The lowest ²P° level of Ar¹⁵⁺, by projecting the repulsion

Ar¹⁵⁺ has three electrons around a clamped point nucleus of charge Z = 18. In the continuum, H = Σᵢ(pᵢ²/2 − 18/rᵢ) + Σᵢ<ⱼ 1/rᵢⱼ hartree. The sector ²P° has spin 1/2, L = 1 and odd parity, with multiplets at E₁ ≤ E₂ ≤ …. Enclose E₁.

Bounds and ranges are rounded outwards (lower ends down, upper ends up), with the blocks' levels rounded down. The shares kept and each step's gap come from the printed numbers.

Without repulsion the orbitals lie at −162/n², and ²P° begins with 1s²2p at −364.5; 1s²3p at −342. So E₁ ≥ −364.5. As Z → ∞ the lowest level becomes 1s²2p. The hydrogenic Slater integrals of 1s²2p, in units of Z, are F⁰ = 5/8 for 1s²; F⁰ = 59/243, G¹ = 112/2187 for 1s2p.

For a projector P on pair functions, Cauchy–Schwarz gives 1/r₁₂ ≥ P(P r₁₂ P)⁻¹P (Bazley). With a single function this replaces ⟨1/r₁₂⟩ by 1/⟨r₁₂⟩. At Z = 18 the three pairs of 1s²2p ²P° are:
pair | number | ⟨1/r₁₂⟩ | ⟨r₁₂⟩ | share kept
1s² ¹S | 1 | F⁰ = 11.25 | 0.1215 | 73%
1s2p ³P° | 3/2 | F⁰ − G¹/3 = 4.063 | 0.2990 | 82%
1s2p ¹P° | 1/2 | F⁰ + G¹/3 = 4.678 | 0.2838 | 75%
Summed over pairs, that keeps 15.0 of a repulsion of 19.7.

Let P cover all pairs from 1s, 2p, so that an electron outside this set feels no repulsion. Lower all omitted orbitals of each l to the first of them, written for instance ≥3p (Fox). This comparison Hamiltonian splits into blocks. The inner block, with all three in the set, has two states, starting at −349.462. The others have infinitely degenerate levels. Here are the lowest few, one for each symmetry of the core, which is named by its largest component:
1s² ¹S + ≥3p: −315.741 − 162/9 ≥ −333.741
1s2p ³P° + ≥2s: −199.156 − 162/4 ≥ −239.656
No such block undercuts −349.462, so E₁ ≥ −349.462.

Next we add hydrogenic shells or compact orbitals r^(l+j) exp(−36r), j = 0, 1, …, whose one-electron levels are also replaced by lower bounds. Compact (1,1) means one s and one p in all. At each step E₁ lies above the lesser of the two block columns, and below full CI in the same orbitals, all verified in interval arithmetic. Gaps are relative to 19.158, the best CI energy's rise above −364.5, and times leave out the integrals and the other moves.
step | added | states | inner block's lowest level | lowest other block | CI | gap | seconds | other moves tried, and their gaps
1 | 1s, 2p | 2 | −349.462 | ¹S + ≥3p at −333.741 | −344.817 | 24% | 0.08 | –
2 | compact (1,1) | 16 | −347.140 | ¹S + ≥3p at −331.714 | −344.907 | 12% | 0.03 | 3p: 22%
3 | compact (2,2,1) | 81 | −346.335 | ¹S + ≥3p at −331.295 | −345.039 | 6.8% | 0.06 | 3p: 9.4%
4 | compact (3,3,2,1) | 297 | −345.948 | ¹S + ≥3p at −331.175 | −345.133 | 4.3% | 0.2 | 3p: 4.9%; 3d: 6.6%
5 | compact (5,4,3,2) | 864 | −345.744 | ¹S + ≥3p at −331.116 | −345.204 | 2.8% | 0.2 | 3p: 2.9%; 3d: 4.2%
6 | compact (7,6,5,4,3) | 4151 | −345.553 | ¹S + ≥3p at −331.052 | −345.289 | 1.4% | 0.7 | 3p: 1.9%; 3d: 2.8%
7 | 3p | 4704 | −345.528 | ¹S + ≥4p at −323.177 | −345.335 | 1.0% | 0.7 | 3d: 1.4%
8 | 4p | 5313 | −345.523 | ¹S + ≥5p at −319.532 | −345.341 | 0.95% | 0.8 | 3d: 0.99%
9 | 5p | 5984 | −345.521 | ¹S + ≥6p at −317.551 | −345.342 | 0.93% | 1.0 | 3d: 0.94%
Thus −345.521 ≤ E₁ ≤ −345.342, from step 9.

These diagnostics are uncertified, and use unrounded values. The last CI state's repulsion of 18.6 comes mainly from the pair symmetries below. The fourth column is the share that the projection misses in each step's own CI state. The last is how far the lowest inner level, whichever state that then is, falls if this symmetry's repulsion is dropped.
symmetry | pairs | repulsion | missed at steps 1–9 | fall
¹S | 1.00 | 10.9 | 27%, 6.6%, 3.3%, 2.4%, 1.9%, 1.3%, 1.3%, 1.3%, 1.3% | 10.9
³P° | 1.50 | 5.60 | 18%, 11%, 5.4%, 2.3%, 1.0%, 0.21%, 0.14%, 0.13%, 0.12% | 5.75
¹P° | 0.50 | 2.11 | 25%, 15%, 6.8%, 3.1%, 1.9%, 0.79%, 0.72%, 0.71%, 0.71% | 2.13
In all 0.17 is missed, 87% of it in ¹S pairs, against a last gap of 0.179. Traces aside, the CI state (in brackets, the inner block's) has 2.000 (2.000) s and 1.000 (1.000) p electrons, and in unscreened orbitals it includes 98.7% (98.6%) 1s²2p and 0.92% (0.90%) 1s²3p.

The ²P° continuum starts at the lowest ¹S level of Ar¹⁶⁺, which a separate calculation puts in [−312.91, −312.90]. So E₁ is bound by 32.43 to 32.63 hartree (882.4 to 888.0 eV). With the inner block's next level in place of its lowest, the lower bound on E₂ first clears −345.342 at step 1, with −333.741, and reaches −327.451 at step 9, which proves E₂ − E₁ ≥ 17.891.

Beyond first order, Δ = E₁ + (9/8)Z² − 1.09353Z lies in [−0.705, −0.525]. Projection and CI at other charges give:
Si¹¹⁺, Z = 14 (1s, 2p–5p + 25 compact): E₁ in [−205.856, −205.718], Δ in [−0.666, −0.527]
Fe²³⁺, Z = 26 (1s, 2p–4p + 25 compact): E₁ in [−732.855, −732.591], Δ in [−0.787, −0.522]